A lower bound worked in full for H₂CNCl, (4e, 4o)

The model geometry is planar Cs, with these bond lengths in Å: C–N 1.27; N–Cl 1.74; C–H1 1.09; C–H2 1.09. Angles: Cl–N–C 114°, H1–C–N 125°, H2–C–N 116°. Dihedral: H1–C–N–Cl 0°. H is the Coulomb Hamiltonian of 4 electrons in the 4 natural orbitals of a ¹A′ CASSCF/def2-SVP solution, with 14 inner orbitals (12 a′, 2 a″) kept full.

Orbitals (Cs labels; main atomic weights):
1 (a′): σ(C–H1); H1 1s 44%, C 2p 39%
2 (a″): π(C–N); N 2p 54%, C 2p 44%
3 (a″): π*(C–N); C 2p 55%, N 2p 43%
4 (a′): σ*(C–H1); H1 1s 53%, C 2p 23%

With E_pq = Σ_σ a†_pσ a_qσ, and leaving out the constant energy of the nuclei and inner orbitals, H = Σ h_pq E_pq + ½ Σ (pq|rs)(E_pq E_rs − δ_qr E_ps). The integrals below, rounded to whole millihartrees (mEh), define this finite model, whose lower bounds say nothing about the continuum. Those not related to them by permutation symmetry are zero.
h₁₁ = −2136, h₂₂ = −1707, h₃₃ = −1454, h₄₄ = −1231, h₁₄ = −168, h₂₃ = −137
(11|11) = 704, (22|22) = 507, (33|33) = 541, (44|44) = 716, (11|22) = 367, (11|33) = 411, (11|44) = 682, (22|33) = 510, (22|44) = 370, (33|44) = 417
(12|12) = 14, (13|13) = 26, (14|14) = 169, (23|23) = 160, (24|24) = 11, (34|34) = 21
(11|14) = 21, (11|23) = 104, (12|13) = 19, (12|24) = 11, (12|34) = 14, (13|24) = 14, (13|34) = 20, (14|22) = 78, (14|23) = 36, (14|33) = 95, (14|44) = 12, (22|23) = −46, (23|33) = −26, (23|44) = 109, (24|34) = 14

Enclose its lowest singlet energy E by a trial state and a certificate short enough to check.

Energy bounds are rounded outwards (lower ones down, upper ones up), and floors on eigenvalues and the certificate's constant are rounded down. Gaps come from the printed energies.

The determinant Φ with occupations |2200⟩ has E₀ = 2h₁₁ + 2h₂₂ + (11|11) + (22|22) + 4(11|22) − 2(12|12) = −5035. These orthogonal functions have its spin:
E₃₂²Φ/2, with coupling to Φ (23|23) = 160, lies −2h₂₂ + 2h₃₃ − (22|22) + (33|33) − 4(11|22) + 4(11|33) + 2(12|12) − 2(13|13) = 692 above it
E₄₁²Φ/2, with coupling to Φ (14|14) = 169, lies −2h₁₁ + 2h₄₄ − (11|11) + (44|44) − 4(11|22) + 4(22|44) + 2(12|12) − 2(24|24) = 1840 above it
E₃₂E₄₁Φ, with squared norm 4 and coupling to Φ −2(13|24) + 4(14|23) = 116
E₃₁²E₄₂²Φ/4, with coupling to Φ 0
On Φ and these, H − E₀ has the lower triangle [0; 160, 692; 169, 0, 1840; 116, 116, 116, 6228; 0, 169, 160, 116, 2548]. The coefficients 1, −0.22, −0.09, −0.01, 0.02 give E ≤ −5035 − 54.4916/1.0573 ≤ −5086.53. Full CI, which is numerically exact, gives E ≤ −5087.906, so the correlation energy E₀ − E is 52.906 mEh.

On 4 electrons, H is a sum over pairs of K = (h + h′)/3 + v, where h and h′ act on the pair's two electrons and v is their repulsion. A singlet has on average 3 singlet and 3 triplet pairs. Each costs at least K's lowest eigenvalue for its spin (the D condition). The normalized pair 11 has 2×(−2136)/3 + 704 = −720.0, and 12 has (−2136 − 1707)/3 + 367 ± 14. Here are K's blocks, as rounded lower triangles, each with a floor on its eigenvalues that was proved by exact elimination.
Singlet 11, 14, 22, 23, 33, 44: [−720.0; −49.5, −271.3; 14.0, 15.6, −631.0; 26.9, 28.0, −129.6, −383.7; 26.0, 28.3, 160.0, −101.4, −428.3; 169.0, −62.2, 11.0, 19.8, 21.0, −104.7] ≥ −771.2
Singlet 12, 13, 24, 34: [−900.0; 77.3, −759.7; 33.0, 50.0, −598.3; 50.0, 59.0, 77.3, −457.0] ≥ −935.5
Triplet 12, 13, 24, 34: [−928.0; 39.3, −811.7; −11.0, −22.0, −620.3; −22.0, −19.0, 49.3, −499.0] ≥ −940.7
Triplet 14: at least −609.4
Triplet 23: at least −703.7
So E ≥ −3×935.5 − 3×940.7 = −5628.6, a gap of 1022% of the correlation energy.

Holes give the Q condition. The full shell has the Fock elements F₁₁ = −2136 + 704 + 2×367 − 14 + 2×411 − 26 + 2×682 − 169 = 1279, F₂₂ = −1707 + 507 + 2×367 − 14 + 2×510 − 160 + 2×370 − 11 = 1109, F₃₃ = −1454 + 541 + 2×411 − 26 + 2×510 − 160 + 2×417 − 21 = 1556, F₄₄ = −1231 + 716 + 2×682 − 169 + 2×370 − 11 + 2×417 − 21 = 2222, F₁₄ = 180 and F₂₃ = 184, and the energy tr(h + F) = −362. Its 4 holes have −F for h and the same repulsion, and form 3 singlet and 3 triplet pairs.
Singlet 11, 14, 22, 23, 33, 44: [−148.7; −55.2, −316.0; 14.0, 15.6, −232.3; 26.9, 28.0, −151.8, −218.3; 26.0, 28.3, 160.0, −123.5, −496.3; 169.0, −67.9, 11.0, 19.8, 21.0, −765.3] ≥ −816.1
Singlet 12, 13, 24, 34: [−415.0; 61.7, −508.0; 29.0, 50.0, −729.3; 50.0, 55.0, 61.7, −821.3] ≥ −856.5
Triplet 12, 13, 24, 34: [−443.0; 23.7, −560.0; −7.0, −22.0, −751.3; −22.0, −15.0, 33.7, −863.3] ≥ −873.8
Triplet 14: −654.0
Triplet 23: at least −538.4
So E ≥ −362 − 3×856.5 − 3×873.8 = −5552.9, a gap of 879%.

Subtracting squares first does better. Let γ_pq = ⟨E_pq⟩ and Γ_pq,rs = Σ_στ ⟨a†_pσ a†_qτ a_sτ a_rσ⟩ = Γ_qp,sr = Γ_rs,pq in a real state, so that ⟨H⟩ = Σ h_pq γ_pq + ½ Σ (pr|qs) Γ_pq,rs. ‖B‖² is ⟨B†B⟩ summed over any spin components, P†_pq = a†_p↑a†_q↓ + a†_q↑a†_p↓ (one term if p = q), and σ_pq = a†_p σ a_q with Pauli's matrices.
s₁ = ‖P†₂₂ − 0.37P†₂₃ + 0.22P†₃₃‖² = 1.3222 − 1.1369γ₂₂ − 0.1853γ₃₃ + 0.9028γ₂₃ + 0.5Γ₂₂,₂₂ + 0.1369Γ₂₃,₂₃ + 0.1369Γ₂₃,₃₂ + 0.0242Γ₃₃,₃₃ − 0.74Γ₂₂,₂₃ + 0.22Γ₂₂,₃₃ − 0.1628Γ₂₃,₃₃
s₂ = ‖P†₁₁ − 0.85P†₁₄ + 0.09P†₄₄‖² = 2.4531 − 1.7225γ₁₁ − 0.7306γ₄₄ + 1.853γ₁₄ + 0.5Γ₁₁,₁₁ + 0.7225Γ₁₄,₁₄ + 0.7225Γ₁₄,₄₁ + 0.00405Γ₄₄,₄₄ − 1.7Γ₁₁,₁₄ + 0.09Γ₁₁,₄₄ − 0.153Γ₁₄,₄₄
s₃ = ‖E₁₂ + 0.98E₁₃ + 0.32E₄₃‖² = γ₂₂ + 1.0628γ₃₃ + 1.96γ₂₃ + Γ₁₂,₂₁ + 0.9604Γ₁₃,₃₁ + 0.1024Γ₃₄,₄₃ + 1.96Γ₁₂,₃₁ + 0.64Γ₁₃,₂₄ + 0.6272Γ₁₃,₃₄
s₄ = ‖E₁₄ + 0.1E₂₃ + 0.1E₄₁ + 0.08E₃₂‖² = 0.01γ₁₁ + 0.0064γ₂₂ + 0.01γ₃₃ + γ₄₄ + 1.01Γ₁₄,₄₁ + 0.0164Γ₂₃,₃₂ + 0.2Γ₁₁,₄₄ + 0.18Γ₁₂,₄₃ + 0.216Γ₁₃,₄₂ + 0.016Γ₂₂,₃₃
s₅ = ‖P†₁₁ + 0.24P†₂₃ + 0.1P†₄₄‖² = 1.1252 − γ₁₁ − 0.0576γ₂₂ − 0.0576γ₃₃ − 0.01γ₄₄ + 0.5Γ₁₁,₁₁ + 0.0576Γ₂₃,₂₃ + 0.0576Γ₂₃,₃₂ + 0.005Γ₄₄,₄₄ + 0.48Γ₁₁,₂₃ + 0.1Γ₁₁,₄₄ + 0.048Γ₂₃,₄₄
s₆ = ‖P†₂₂ + 0.32P†₁₁ + 0.24P†₃₃‖² = 1.16 − 0.1024γ₁₁ − γ₂₂ − 0.0576γ₃₃ + 0.0512Γ₁₁,₁₁ + 0.5Γ₂₂,₂₂ + 0.0288Γ₃₃,₃₃ + 0.32Γ₁₁,₂₂ + 0.0768Γ₁₁,₃₃ + 0.24Γ₂₂,₃₃
s₇ = ‖σ₁₄ − 0.1σ₄₁ + 0.07σ₂₃ − 0.05σ₃₂‖² = 0.03γ₁₁ + 0.0075γ₂₂ + 0.0147γ₃₃ + 3γ₄₄ − 2.02Γ₁₄,₁₄ − 1.01Γ₁₄,₄₁ − 0.0148Γ₂₃,₂₃ − 0.0074Γ₂₃,₃₂ + 0.6Γ₁₁,₄₄ + 0.228Γ₁₂,₃₄ + 0.114Γ₁₂,₄₃ − 0.3Γ₁₃,₂₄ − 0.15Γ₁₃,₄₂ + 0.021Γ₂₂,₃₃
s₈ = ‖σ₁₄ − 0.41σ₂₂ − 0.1σ₄₁‖² = 0.03γ₁₁ + 0.5043γ₂₂ + 3γ₄₄ − 2.02Γ₁₄,₁₄ − 1.01Γ₁₄,₄₁ − 0.5043Γ₂₂,₂₂ + 0.6Γ₁₁,₄₄ + 1.476Γ₁₂,₂₄ + 0.738Γ₁₂,₄₂
s₉ = ‖E₁₃ − 0.83E₁₂ − 0.48E₄₃‖² = 0.6889γ₂₂ + 1.2304γ₃₃ − 1.66γ₂₃ + 0.6889Γ₁₂,₂₁ + Γ₁₃,₃₁ + 0.2304Γ₃₄,₄₃ − 1.66Γ₁₂,₃₁ + 0.7968Γ₁₃,₂₄ − 0.96Γ₁₃,₃₄

In ⟨H⟩ − 339.4s₁ − 55s₂ − 27.9s₃ − 301s₄ − 90.6s₅ − 25s₆ − 100s₇ − 13.2s₈ − 11s₉, these coefficients change:
constant: −1.3222×339.4 − 2.4531×55 − 1.1252×90.6 − 1.16×25 ≥ −714.62
γ₁₁: −2136 + 1.7225×55 − 0.01×301 + 90.6 + 0.1024×25 − 0.03×100 − 0.03×13.2 ≈ −1954.51
γ₂₂: −1707 + 1.1369×339.4 − 27.9 − 0.0064×301 + 0.0576×90.6 + 25 − 0.0075×100 − 0.5043×13.2 − 0.6889×11 ≈ −1335.73
γ₃₃: −1454 + 0.1853×339.4 − 1.0628×27.9 − 0.01×301 + 0.0576×90.6 + 0.0576×25 − 0.0147×100 − 1.2304×11 ≈ −1432.12
γ₄₄: −1231 + 0.7306×55 − 301 + 0.01×90.6 − 3×100 − 3×13.2 ≈ −1830.51
γ₁₄: −336 − 1.853×55 ≈ −437.92
γ₂₃: −274 − 0.9028×339.4 − 1.96×27.9 + 1.66×11 ≈ −616.83
Γ₁₁,₁₁: 352 − 0.5×55 − 0.5×90.6 − 0.0512×25 = 277.92
Γ₁₂,₂₁: 14 − 27.9 − 0.6889×11 ≈ −21.48
Γ₁₃,₃₁: 26 − 0.9604×27.9 − 11 ≈ −11.8
Γ₁₄,₁₄: 682 − 0.7225×55 + 2.02×100 + 2.02×13.2 ≈ 870.93
Γ₁₄,₄₁: 169 − 0.7225×55 − 1.01×301 + 1.01×100 + 1.01×13.2 ≈ −60.42
Γ₂₂,₂₂: 253.5 − 0.5×339.4 − 0.5×25 + 0.5043×13.2 ≈ 77.96
Γ₂₃,₂₃: 510 − 0.1369×339.4 − 0.0576×90.6 + 0.0148×100 ≈ 459.8
Γ₂₃,₃₂: 160 − 0.1369×339.4 − 0.0164×301 − 0.0576×90.6 + 0.0074×100 ≈ 104.12
Γ₃₃,₃₃: 270.5 − 0.0242×339.4 − 0.0288×25 ≈ 261.57
Γ₃₄,₄₃: 21 − 0.1024×27.9 − 0.2304×11 ≈ 15.61
Γ₄₄,₄₄: 358 − 0.00405×55 − 0.005×90.6 ≈ 357.32
Γ₁₁,₁₄: 42 + 1.7×55 = 135.5
Γ₁₁,₂₂: 14 − 0.32×25 = 6
Γ₁₁,₂₃: 38 − 0.48×90.6 ≈ −5.49
Γ₁₁,₃₃: 26 − 0.0768×25 = 24.08
Γ₁₁,₄₄: 169 − 0.09×55 − 0.2×301 − 0.1×90.6 − 0.6×100 − 0.6×13.2 = 26.87
Γ₁₂,₂₄: 22 − 1.476×13.2 ≈ 2.52
Γ₁₂,₃₁: 38 − 1.96×27.9 + 1.66×11 ≈ 1.58
Γ₁₂,₃₄: 28 − 0.228×100 = 5.2
Γ₁₂,₄₂: 156 − 0.738×13.2 ≈ 146.26
Γ₁₂,₄₃: 72 − 0.18×301 − 0.114×100 = 6.42
Γ₁₃,₂₄: 28 − 0.64×27.9 + 0.3×100 − 0.7968×11 ≈ 31.38
Γ₁₃,₃₄: 40 − 0.6272×27.9 + 0.96×11 ≈ 33.06
Γ₁₃,₄₂: 72 − 0.216×301 + 0.15×100 ≈ 21.98
Γ₁₄,₄₄: 24 + 0.153×55 ≈ 32.42
Γ₂₂,₂₃: −92 + 0.74×339.4 ≈ 159.16
Γ₂₂,₃₃: 160 − 0.22×339.4 − 0.016×301 − 0.24×25 − 0.021×100 ≈ 72.42
Γ₂₃,₃₃: −52 + 0.1628×339.4 ≈ 3.25
Γ₂₃,₄₄: 28 − 0.048×90.6 ≈ 23.65
Sharing each, unrounded, among its equal moments gives new integrals, and a new K.
Singlet 11, 14, 22, 23, 33, 44: [−747.17; −7.40, −451.16; 6.00, 15.56, −734.57; −3.88, 28.00, −32.85, −358.70; 24.08, 28.28, 72.42, −143.09, −431.61; 26.87, −80.30, 11.00, 16.72, 21.00, −505.69] ≥ −751.67
Singlet 12, 13, 24, 34: [−751.22; 1.98, −729.67; 1.40, 26.68, −674.41; 5.81, 38.54, 20.19, −654.93] ≥ −751.66
Triplet 12, 13, 24, 34: [−708.27; 0.41, −706.08; 1.12, 4.70, −696.41; −0.61, −5.48, −7.81, −686.15] ≥ −708.38
Triplet 14: at least −330.34
Triplet 23: at least −566.94
So E ≥ −714.62 − 3×751.67 − 3×708.38 = −5094.77, a gap of 13%, and with the short trial state −5094.77 ≤ E ≤ −5086.53.

What each square buys, with the weights optimized afresh each time:
square | E ≥ with those up to it | E ≥ with all but it
s₁ | −5236.0 | −5312
s₂ | −5174.6 | −5137.8
s₃ | −5143.3 | −5142.7
s₄ | −5131.5 | −5122.9
s₅ | −5122.9 | −5122.1
s₆ | −5111.4 | −5111.5
s₇ | −5100.8 | −5106.2
s₈ | −5096.5 | −5099.4
s₉ | −5094.7 | −5096.5

A semidefinite program over all squares of aa, a†a† and a†a (DQG) certifies −5089.732 (a gap of 3.5%, in 0.1 s). Adding T1 and T2′, the sums of two squares of cubic operators whose three-electron terms cancel, gives −5087.908 (within 0.002 mEh).